The bottom of a frustrated band on an infinite decorated chain of four sites per cell

The operator cᵢ† puts a particle on site i. H is the sum of h over all shifts of the site numbers by multiples of 4. Enclose the lowest one-particle energy E₀ for
  (a) h = (c₁†c₃ + c₁†c₆ − c₂†c₃ − c₂†c₄ + c₃†c₄ − c₃†c₅ + c₄†c₅ + h.c.) − c₁†c₁ + c₃†c₃ − c₄†c₄
  (b) h = (2c₁†c₃ + c₁†c₆ − 2c₂†c₃ − 2c₂†c₄ + 2c₃†c₄ − 2c₃†c₅ − 2c₄†c₅ + h.c.) + 2c₂†c₂ + 2c₄†c₄
  (c) h = (−c₁†c₃ − c₁†c₆ − c₂†c₃ − c₂†c₄ − c₃†c₄ + c₃†c₅ − c₄†c₅ + h.c.) + 2c₁†c₁ − c₂†c₂ + 2c₃†c₃ + 2c₄†c₄
  (d) h = (−c₁†c₃ − 2c₁†c₆ + c₂†c₃ + c₂†c₄ + c₃†c₄ − c₃†c₅ − c₄†c₅ + h.c.) + c₃†c₃

Bounds, including intermediate ones, are rounded outwards (lower ones down, upper ones up). Percentages come from the rounded numbers as printed.

(a) For amplitudes that gain a phase z = exp(ik) per cell, H becomes
  [−1, z, 1 − z⁻¹, z⁻¹]
  [z⁻¹, 0, −1, −1]
  [1 − z, −1, 1, 1]
  [z, −1, 1, −1]
Making every hopping negative can only lower E₀, as replacing ψ by |ψ| shows. The least ratio Hψ/ψ of any positive ψ is then a lower bound (Barta). With all hoppings negative and z = 1, (7, 5, 5, 6) goes to (−28, −18, −20, −23), so E₀ ≥ −4.

With the true signs, and x = cos k in [−1, 1], the leading minors of H + 3.4 are
  2.4
  7.16
  4x² + 4.8x + 20.304 ≥ 18.864, least at x = −0.6
  −8x² + 16.32x + 27.8496 ≥ 3.5296, least at x = −1
The last is never negative and the others are positive, so by Sylvester's criterion E₀ ≥ −3.4. But det(H + 3.3) = −8x² + 15.18x + 21.0351 is −2.1449 at x = −1, so a level lies below −3.3.

Hence −3.4 ≤ E₀ ≤ −3.3, a gap of 3.3% of the upper bound's depth below the spectrum's mean (at −1/4). Numerically (uncertified) E₀ ≈ −3.3398, so the lower bound has 60% of the slack.

(b) Now H(z) is
  [0, z, 2 − 2z⁻¹, −2z⁻¹]
  [z⁻¹, 2, −2, −2]
  [2 − 2z, −2, 0, 2]
  [−2z, −2, 2, 2]
With all hoppings negative and z = 1, (9, 5, 9, 6) goes to (−53, −29, −58, −34), so E₀ ≥ −58/9 ≥ −6.45.

With the true signs, the leading minors of H + 4.2 are
  4.2
  25.04
  16x² + 41.6x + 30.768 ≥ 5.168, least at x = −1
  102.4x² + 174.72x + 96.6816 ≥ 22.1526, least at x ≈ −0.853
So E₀ ≥ −4.2. But det(H + 4.1) = 99.2x² + 167.28x + 69.0501 is −1.2859 at x = −0.8, so a level lies below −4.1.

Hence −4.2 ≤ E₀ ≤ −4.1, a gap of 2.0% of the upper bound's depth below the spectrum's mean (at 1). Numerically E₀ ≈ −4.1065, so the lower bound has 94% of the slack.

(c) Now H(z) is
  [2, −z, −1 + z⁻¹, −z⁻¹]
  [−z⁻¹, −1, −1, −1]
  [−1 + z, −1, 2, −1]
  [−z, −1, −1, 2]
With all hoppings negative and z = 1, (4, 7, 4, 4) goes to (−11, −19, −11, −7), so E₀ ≥ −11/4 = −2.75.

With the true signs, the leading minors of H + 2.2 are
  4.2
  4.04
  4x² + 0.4x + 8.368 ≥ 8.358, least at x = −0.05
  −6.72x + 15.8256 ≥ 9.1056, least at x = 1
So E₀ ≥ −2.2. But det(H + 2.1) = −7.38x + 7.3431 is −0.0369 at x = 1, so a level lies below −2.1.

Hence −2.2 ≤ E₀ ≤ −2.1, a gap of 3.0% of the upper bound's depth below the spectrum's mean (at 5/4). Numerically E₀ ≈ −2.1004, so the lower bound has over 99% of the slack.

(d) Now H(z) is
  [0, −2z, −1 − z⁻¹, −z⁻¹]
  [−2z⁻¹, 0, 1, 1]
  [−1 − z, 1, 1, 1]
  [−z, 1, 1, 0]
With all hoppings negative and z = 1, (7, 6, 5, 5) goes to (−27, −24, −20, −18), so E₀ ≥ −4.

With the true signs, the leading minors of H + 3.1 are
  3.1
  5.61
  8x² − 2.2x + 9.701 ≥ 9.5497, least at x ≈ 0.138
  41.6x² − 4.62x + 4.0431 ≥ 3.9148, least at x ≈ 0.056
So E₀ ≥ −3.1. But det(H + 3) = 40x² − 4x − 3 is −3 at x = 0, so a level lies below −3.

Hence −3.1 ≤ E₀ ≤ −3, a gap of 3.1% of the upper bound's depth below the spectrum's mean (at 1/4). Numerically E₀ ≈ −3.0461, so the lower bound has 54% of the slack.